Order of two Bloch levels at X in a simple cubic lattice with space group P4̄3m

A particle in the infinite continuum has H = −∇² + V, with

V = −0.6 C₁ + 0.8 C₂ + 0.3 C₃
C₁ = cos x + cos y + cos z
C₂ = sin x sin y sin z
C₃ = cos 2x + cos 2y + cos 2z

Lengths are in units of a/2π and energies of (2πħ/a)²/2m, for a cube of side a. Reciprocal vectors G = (h, j, l) have integer entries, and |G|² = h² + j² + l².

At Bloch vector k = (1/2, 0, 0), sector A is even under (x, y, z) → (x, −z, −y) and (−x, −y, z). Sector B is even under (x, −z, −y), and odd under (−x, −y, z). Bound their lowest levels, E_A and E_B, and Δ = E_B − E_A.

Bounds are rounded outwards (lower ones down, upper ones up), and each term in a sum's upper bound is rounded up. Percentages and bounds on Δ come from the printed numbers.

Term by term V ≥ −(0.6×3 + 0.8×1 + 0.3×3) = −3.5, and subdividing the cell proves V ≥ v = −1.98.

Sector A has symmetrized waves of kinetic energy 0.25, 1.25, 2.25, …, of which seven are needed.

function | kinetic energy t | mean square
f₁ = cos(x/2) | 0.25 | 1/2
f₂ = cos(x/2) cos y + cos(x/2) cos z | 1.25 | 1/2
f₃ = cos(3x/2) | 2.25 | 1/2
f₄ = sin(x/2) sin y sin z | 2.25 | 1/8
f₅ = sin(3x/2) sin y sin z | 4.25 | 1/8
f₆ = cos(x/2) cos 2y + cos(x/2) cos 2z | 4.25 | 1/2
f₇ = cos(5x/2) | 6.25 | 1/2

C₁f₁ = (1/2) f₁ + f₂ + (1/2) f₃
C₂f₁ = (1/2) f₄ + (1/2) f₅
C₃f₁ = (1/2) f₃ + f₆ + (1/2) f₇
Vf₁ = −0.3 f₁ − 0.6 f₂ − 0.15 f₃ + 0.4 f₄ + 0.4 f₅ + 0.3 f₆ + 0.15 f₇

So f₁ has energy θ = 0.25 − 0.3 = −0.05, and squared couplings (after normalization) w₂ = 0.6² = 0.36, w₃ = 0.15² = 0.0225, w₄ = 0.4²/4 = 0.04, w₅ = 0.4²/4 = 0.04, w₆ = 0.3² = 0.09 and w₇ = 0.15² = 0.0225. W = V − v is nonnegative with mean 1.68 in f₁, so Cauchy–Schwarz gives W ≥ |Wf₁⟩⟨Wf₁|/⟨f₁, Wf₁⟩ (Aronszajn). This rank-one term lifts the lowest level of −∇² + v from −1.73 to at least E, for any E between that and the next level, −0.73, at which Σ w/(t + v − E) ≤ 1.68²/(E + 1.73) − 1.68. At E = −0.94 the left side is 0.36/0.21 + 0.0625/1.21 + 0.13/3.21 + 0.0225/5.21 ≤ 1.715 + 0.052 + 0.041 + 0.005 = 1.813 and the right is at least 1.892, so E_A ≥ −0.94. V averages −0.15 in f₂, so f₁ + u f₂ has energy (−0.05 − 1.2 u + 1.1 u²)/(1 + u²), and u = 0.43 gives E_A ≤ −0.30.

Sector B starts at t = 0.25, 1.25, 2.25, …, of which seven are needed.

function | t | mean square
g₁ = sin(x/2) | 0.25 | 1/2
g₂ = sin(x/2) cos y + sin(x/2) cos z | 1.25 | 1/2
g₃ = sin(3x/2) | 2.25 | 1/2
g₄ = cos(x/2) sin y sin z | 2.25 | 1/8
g₅ = cos(3x/2) sin y sin z | 4.25 | 1/8
g₆ = sin(x/2) cos 2y + sin(x/2) cos 2z | 4.25 | 1/2
g₇ = sin(5x/2) | 6.25 | 1/2

C₁g₁ = −(1/2) g₁ + g₂ + (1/2) g₃
C₂g₁ = (1/2) g₄ − (1/2) g₅
C₃g₁ = −(1/2) g₃ + g₆ + (1/2) g₇
Vg₁ = 0.3 g₁ − 0.6 g₂ − 0.45 g₃ + 0.4 g₄ − 0.4 g₅ + 0.3 g₆ + 0.15 g₇

Here θ = 0.25 + 0.3 = 0.55, and w₂ = 0.6² = 0.36, w₃ = 0.45² = 0.2025, w₄ = 0.4²/4 = 0.04, w₅ = 0.4²/4 = 0.04, w₆ = 0.3² = 0.09 and w₇ = 0.15² = 0.0225. Now W has mean 2.28, and E = −0.84 lies between −1.73 and −0.73. The sum is 0.36/0.11 + 0.2425/1.11 + 0.13/3.11 + 0.0225/5.11 ≤ 3.273 + 0.219 + 0.042 + 0.005 = 3.539, against 2.28²/0.89 − 2.28 ≥ 3.56, so E_B ≥ −0.84. V averages 0.45 in g₂, so g₁ + u g₂ has energy (0.55 − 1.2 u + 1.7 u²)/(1 + u²), and u = 0.43 gives E_B ≤ 0.30.

So far −0.54 ≤ Δ ≤ 1.24, which leaves the order open. Now let P project on a sector's n functions of least kinetic energy, listed above or not. Ritz's upper bound ignores the rest. Schur's lower bound keeps the couplings to them, but lowers V to −1.98 among them. Aronszajn's lowers W = V + 1.98 ≥ 0 to WP(PWP)⁻¹PW, and also bounds the second level, which Temple's inequality needs.

sector | n | Ritz (upper) | Schur | Aronszajn | Temple | (upper − best lower)/splitting | time
A | 1 | −0.05 | −1.11 | −0.94 | −5.44 | 186% | 3 ms
A | 5 | −0.347 | −0.389 | −0.385 | −0.438 | 7.9% | 3 ms
A | 11 | −0.3693 | −0.3761 | −0.3758 | −0.3953 | 1.4% | 3 ms
A | 26 | −0.374516 | −0.374594 | −0.374592 | −0.375153 | 0.016% | 4 ms
A | 64 | −0.37458434 | −0.37458466 | −0.37458465 | −0.37458903 | 6.5×10⁻⁵% | 8 ms
B | 1 | 0.55 | −1.01 | −0.84 | no bound | 290% | 4 ms
B | 5 | 0.158 | 0.039 | 0.060 | −0.036 | 20% | 4 ms
B | 11 | 0.1094 | 0.1025 | 0.1029 | 0.0817 | 1.4% | 4 ms
B | 26 | 0.10439 | 0.10400 | 0.10401 | 0.10149 | 0.079% | 6 ms
B | 64 | 0.10405507 | 0.10405440 | 0.10405441 | 0.10404453 | 0.00014% | 12 ms

Hence 0.47863875 ≤ Δ ≤ 0.47863972, and A is lower. Among all the levels at this k (uncertified), E_A is band 1 and E_B is band 2.

First-order perturbation theory gives Δ = 0.6. Second order gives −0.05 − 0.36/1 − 0.0625/2 − 0.13/4 − 0.0225/6 ≈ −0.478 for A, which is provably too low, by about 22% of |Δ|. For B it gives 0.55 − 0.36/1 − 0.2425/2 − 0.13/4 − 0.0225/6 ≈ 0.033, which is provably too low, by about 15% of |Δ|.

Against E_A ≈ −0.37458, at n = 11 the Ritz value, −0.36936, is 0.00522 too high and the Schur bound, −0.37606, is 0.00148 too low. The omitted part of the state has mean kinetic energy 7.0 and mean potential −0.6 (uncertified), where the bound assumes −1.98. Giving every omitted function the least of their kinetic energies, 6.25, makes the Schur bound −0.37724, which multiplies its error by 1.8. Using the floor −3.5 instead makes the Schur bound −0.37889, which multiplies its error by 2.9.